A rotor, row by row in Fourier space

(a) A particle on a ring has H = (p − 1/3)² + V on 2π-periodic functions, with p = −i d/dθ and V = −2 cos θ − (1/2) cos 3θ. Enclose its lowest energy E₀.
(b) As in (a), with V = −4 cos θ − (1/2) cos 3θ.

Bounds are rounded outwards (lower ones down, upper ones up). Gaps and percentages come from the rounded numbers as printed.

(a) On e^(inθ), H has the diagonal dₙ = (n − 1/3)², with −1 at distance 1 and −1/4 at distance 3. For weights wₙ > 0, 2|ab| ≤ ta² + b²/t with t = wₘ/wₙ on each link shows that H ≥ E if (dₙ − E)wₙ ≥ Σ|Hₙₘ|wₘ, summed over m ≠ n, in every row. Start from w = 1 and raise the weights to the least integers that work.

For E = −4/3 the weights are 3, 6, 5, 2 at n = −1, …, 2:
  n = −1: (28/9)·3 = 28/3 ≥ (1 + 6) + (1/4)(1 + 2) = 31/4
  n = 0: (13/9)·6 = 26/3 ≥ (3 + 5) + (1/4)(1 + 1) = 17/2
  n = 1: (16/9)·5 = 80/9 ≥ (6 + 2) + (1/4)(1 + 1) = 17/2
  n = 2: (37/9)·2 = 74/9 ≥ (5 + 1) + (1/4)(3 + 1) = 7
Further out w = 1, the left side is at least 61/9 and the right at most 11/2. So E₀ ≥ −4/3 > −1.334.

For E = −7/6 the weights are 3, 11, 27, 22, 7, 2 at n = −2, …, 3:
  n = −2: (119/18)·3 = 119/6 ≥ (1 + 11) + (1/4)(1 + 22) = 71/4
  n = −1: (53/18)·11 = 583/18 ≥ (3 + 27) + (1/4)(1 + 7) = 32
  n = 0: (23/18)·27 = 69/2 ≥ (11 + 22) + (1/4)(1 + 2) = 135/4
  n = 1: (29/18)·22 = 319/9 ≥ (27 + 7) + (1/4)(3 + 1) = 35
  n = 2: (71/18)·7 = 497/18 ≥ (22 + 2) + (1/4)(11 + 1) = 27
  n = 3: (149/18)·2 = 149/9 ≥ (7 + 1) + (1/4)(27 + 1) = 15
Further out w = 1, the left side is at least 221/18 and the right at most 11. So E₀ ≥ −7/6 > −1.167.

The amplitudes 1, 5, 12, 10, 3, 1 from n = −2 give E₀ ≤ [49/9 + 400/9 + 16 + 400/9 + 25 + 64/9 − 2(5 + 60 + 120 + 30 + 3) − (1/2)(10 + 15 + 12)]/(1 + 25 + 144 + 100 + 9 + 1) = −5617/5040 < −1.114.

So −1.167 ≤ E₀ ≤ −1.114, a gap of 3.9% of the zero-point energy (1.37). Numerically (uncertified) E₀ ≈ −1.1261. On the same scale the lower bounds −1.334 and −1.167 miss it by 15% and 3.0%, and the upper by 0.88%.

(b) On e^(inθ), H has the diagonal dₙ = (n − 1/3)², with −2 at distance 1 and −1/4 at distance 3.

For E = −3 the weights are 2, 5, 9, 8, 4, 2 at n = −2, …, 3:
  n = −2: (76/9)·2 = 152/9 ≥ 2(1 + 5) + (1/4)(1 + 8) = 57/4
  n = −1: (43/9)·5 = 215/9 ≥ 2(2 + 9) + (1/4)(1 + 4) = 93/4
  n = 0: (28/9)·9 = 28 ≥ 2(5 + 8) + (1/4)(1 + 2) = 107/4
  n = 1: (31/9)·8 = 248/9 ≥ 2(9 + 4) + (1/4)(2 + 1) = 107/4
  n = 2: (52/9)·4 = 208/9 ≥ 2(8 + 2) + (1/4)(5 + 1) = 43/2
  n = 3: (91/9)·2 = 182/9 ≥ 2(4 + 1) + (1/4)(9 + 1) = 25/2
Further out w = 1, the left side is at least 127/9 and the right at most 17/2. So E₀ ≥ −3.

For E = −14/5 the weights are 2, 6, 18, 33, 29, 13, 4, 2 at n = −3, …, 4:
  n = −3: (626/45)·2 = 1252/45 ≥ 2(1 + 6) + (1/4)(1 + 33) = 45/2
  n = −2: (371/45)·6 = 742/15 ≥ 2(2 + 18) + (1/4)(1 + 29) = 95/2
  n = −1: (206/45)·18 = 412/5 ≥ 2(6 + 33) + (1/4)(1 + 13) = 163/2
  n = 0: (131/45)·33 = 1441/15 ≥ 2(18 + 29) + (1/4)(2 + 4) = 191/2
  n = 1: (146/45)·29 = 4234/45 ≥ 2(33 + 13) + (1/4)(6 + 2) = 94
  n = 2: (251/45)·13 = 3263/45 ≥ 2(29 + 4) + (1/4)(18 + 1) = 283/4
  n = 3: (446/45)·4 = 1784/45 ≥ 2(13 + 2) + (1/4)(33 + 1) = 77/2
  n = 4: (731/45)·2 = 1462/45 ≥ 2(4 + 1) + (1/4)(29 + 1) = 35/2
Further out w = 1, the left side is at least 971/45 and the right at most 43/4. So E₀ ≥ −14/5 = −2.8.

The amplitudes 1, 3, 9, 16, 14, 6, 2 from n = −3 give E₀ ≤ [100/9 + 49 + 144 + 256/9 + 784/9 + 100 + 256/9 − 4(3 + 27 + 144 + 224 + 84 + 12) − (1/2)(16 + 42 + 54 + 32)]/(1 + 9 + 81 + 256 + 196 + 36 + 4) = −1309/477 < −2.744.

So −2.800 ≤ E₀ ≤ −2.744, a gap of 3.2% of the zero-point energy (1.74). Numerically (uncertified) E₀ ≈ −2.7568. On the same scale the lower bounds −3.000 and −2.800 miss it by 14% and 2.5%, and the upper by 0.74%.